The order of the low levels of Li₃He⁹⁺ (centred triangle, R = 1 bohr)

Two electrons move in the continuum around fixed nuclei: Li(1), Li(2) and Li(3) form an equilateral triangle, at a distance R from He at its centre, where R = 1. In atomic units Ĥ = h₁ + h₂ + 1/r₁₂, with h = −∇²/2 − 2/r_He − 3/r_Li(1) − 3/r_Li(2) − 3/r_Li(3). Energies omit the nuclear repulsion, 3·6/1 + 3·9/1.7321 ≈ 33.588. The point group is D3h, with He at (0, 0, 0), Li(1) at (1.00, 0, 0), Li(2) at (−0.50, 0.87, 0) and Li(3) at (−0.50, −0.87, 0). Levels are numbered 1¹A₁′, 2¹A₁′, … in each sector. How much of their order can be proved?

Bounds are rounded outwards (lower ones down, upper ones up). Gaps come from the printed numbers.

The states of h below −2.78 are counted by the eigenvalues above 1 of its Birman–Schwinger kernel. Expanding that in 2024 Sturmians, with a bound on the rest, shows that eigenvalue number 29 is at most 0.981, so there are only 28: 6×a₁′ + 6×e′ + 3×a₂″ + 3×e″ + a₂′. Gaussian orbitals |i⟩ approximate those, and a₂′ + 2×e′ + a₁′ + e″ more allow for correlation. Bounds on their residuals prove h ≥ Σ eᵢ|i⟩⟨i| − 2.78(1 − P), where P projects on all 36. These are the main ones used below, with their radius about the centre of charge, their mean inverse distance from each kind of centre (which shows where they sit) and their e:

orbital | √⟨r²⟩ | ⟨1/r_He⟩ | ⟨1/r_Li(1)⟩ | e
1a₁′ | 0.800 | 1.92 | 1.18 | −11.327
1e′ | 1.06 | 1.07 | 1.45 | −9.874
2a₁′ | 1.03 | 1.85 | 1.27 | −7.948
1a₂″ | 1.10 | 1.13 | 0.81 | −6.747
2e′ | 1.2 | 0.98 | 0.89 | −6.076
3a₁′ | 1.5 | 0.83 | 0.73 | −5.234
1e″ | 1.4 | 0.81 | 0.75 | −5.094

Without repulsion a configuration has its bare energy, the sum of its e. A state with an electron outside P is only known to lie above −11.327 − 2.78 = −14.107, a ceiling on every bound from these orbitals. Bazley's projection restores part of the repulsion: by Cauchy–Schwarz, 1/r₁₂ is at least the operator that is (Q r₁₂ Q)⁻¹ on a set Q of configurations and 0 elsewhere, so that replacement lowers every level. Here Q holds all 1296 products, and the true Ĥ in the same space gives upper bounds (42 s). Each gap is relative to the level's distance below the one-electron ion at −11.324.

level | leading configuration (uncertified) | its bare energy | lower | upper | gap
1¹A₁′ | (1a₁′)² 97% | −11.327 − 11.327 = −22.654 | −21.535 | −21.474 | 0.60%
1³E′ | 1a₁′ 1e′ over 99% | −11.327 − 9.874 = −21.201 | −20.446 | −20.429 | 0.19%
1¹E′ | 1a₁′ 1e′ 89% | −11.327 − 9.874 = −21.201 | −20.110 | −20.045 | 0.75%
1³A₂′ | (1e′)² over 99% | −9.874 − 9.874 = −19.748 | −19.114 | −19.102 | 0.15%
2¹E′ | (1e′)² 85% | −9.874 − 9.874 = −19.748 | −18.748 | −18.641 | 1.5%
2¹A₁′ | (1e′)² 68% | −9.874 − 9.874 = −19.748 | −18.613 | −18.503 | 1.5%
1³A₁′ | 1a₁′ 2a₁′ over 99% | −11.327 − 7.948 = −19.275 | −18.414 | −18.368 | 0.65%
3¹A₁′ | 1a₁′ 2a₁′ 69% | −11.327 − 7.948 = −19.275 | −17.906 | −17.659 | 3.9%
1³A₂″ | 1a₁′ 1a₂″ 99% | −11.327 − 6.747 = −18.074 | −17.271 | −17.235 | 0.61%
1¹A₂″ | 1a₁′ 1a₂″ 98% | −11.327 − 6.747 = −18.074 | −17.143 | −17.059 | 1.5%
2³E′ | 1e′ 2a₁′ 99% | −9.874 − 7.948 = −17.822 | −17.060 | −17.026 | 0.60%
3¹E′ | 1e′ 2a₁′ 56% | −9.874 − 7.948 = −17.822 | −16.769 | −16.679 | 1.7%
3³E′ | 1a₁′ 2e′ 98% | −11.327 − 6.076 = −17.403 | −16.618 | −16.590 | 0.53%
4¹E′ | 1a₁′ 2e′ 58% | −11.327 − 6.076 = −17.403 | −16.472 | −16.341 | 2.6%
1¹E″ | 1e′ 1a₂″ 70% | −9.874 − 6.747 = −16.621 | −15.925 | −15.906 | 0.41%
2³A₁′ | 1a₁′ 3a₁′ 97% | −11.327 − 5.234 = −16.561 | −15.911 | −15.883 | 0.61%
1³E″ | 1e′ 1a₂″ 87% | −9.874 − 6.747 = −16.621 | −15.894 | −15.870 | 0.53%
4¹A₁′ | 1a₁′ 3a₁′ 95% | −11.327 − 5.234 = −16.561 | −15.879 | −15.832 | 1.0%
2³E″ | 1a₁′ 1e″ 86% | −11.327 − 5.094 = −16.421 | −15.704 | −15.670 | 0.78%
2¹E″ | 1a₁′ 1e″ 69% | −11.327 − 5.094 = −16.421 | −15.615 | −15.550 | 1.5%

The same calculation puts every other level at −15.362 or above, so exactly 5·1 + 6·2 + 4·3 + 5·6 = 59 states lie lower, counting each level's spin and spatial degeneracy. The proved order is 1¹A₁′ < 1³E′ < 1¹E′ < 1³A₂′ < 2¹E′ < 2¹A₁′ < 1³A₁′ < 3¹A₁′ < 1³A₂″ < {1¹A₂″, 2³E′} < 3¹E′ < 3³E′ < 4¹E′ < {1¹E″, 2³A₁′, 1³E″, 4¹A₁′} < 2³E″ < 2¹E″, with chains of overlapping enclosures in braces. Within braces, 1¹E″ lies below 1³E″ and 4¹A₁′; 2³A₁′ lies below 4¹A₁′.

Separate Temple–Lehmann bounds with correlated Gaussians narrow 1¹A₁′ to [−21.479973, −21.479796], 1³E′ to [−20.430793, −20.430452], 1¹E′ to [−20.05259, −20.05136], 2¹A₁′ to [−18.51508, −18.51418] and 3¹A₁′ to [−17.6929, −17.6910].

Where one configuration makes up at least half of both a triplet and a singlet of the same symmetry, the best of these enclosures test Hund's rule. The means are those of the pure configuration in each spin:

configuration | levels | ⟨r₁₂⟩ | ⟨1/r₁₂⟩ | singlet − triplet | lower level
1a₁′ 1e′ | 1³E′, 1¹E′ | 1.44, 1.02 | 0.782, 1.34 | [0.377862, 0.379433] | triplet
1a₁′ 2a₁′ | 1³A₁′, 3¹A₁′ | 1.24, 1.12 | 0.914, 1.43 | [0.6751, 0.7230] | triplet
1a₁′ 1a₂″ | 1³A₂″, 1¹A₂″ | 1.35, 1.19 | 0.859, 1.07 | [0.092, 0.212] | triplet
1e′ 2a₁′ | 2³E′, 3¹E′ | 1.52, 1.16 | 0.794, 1.27 | [0.257, 0.381] | triplet
1a₁′ 2e′ | 3³E′, 4¹E′ | 1.40, 1.34 | 0.835, 0.989 | [0.118, 0.277] | triplet
1a₁′ 3a₁′ | 2³A₁′, 4¹A₁′ | 1.64, 1.62 | 0.700, 0.775 | [0.004, 0.079] | triplet
1e′ 1a₂″ | 1³E″, 1¹E″ | 1.45, 1.43 | 0.794, 0.857 | [−0.055, −0.012] | singlet
1a₁′ 1e″ | 2³E″, 2¹E″ | 1.56, 1.54 | 0.746, 0.808 | [0.055, 0.154] | triplet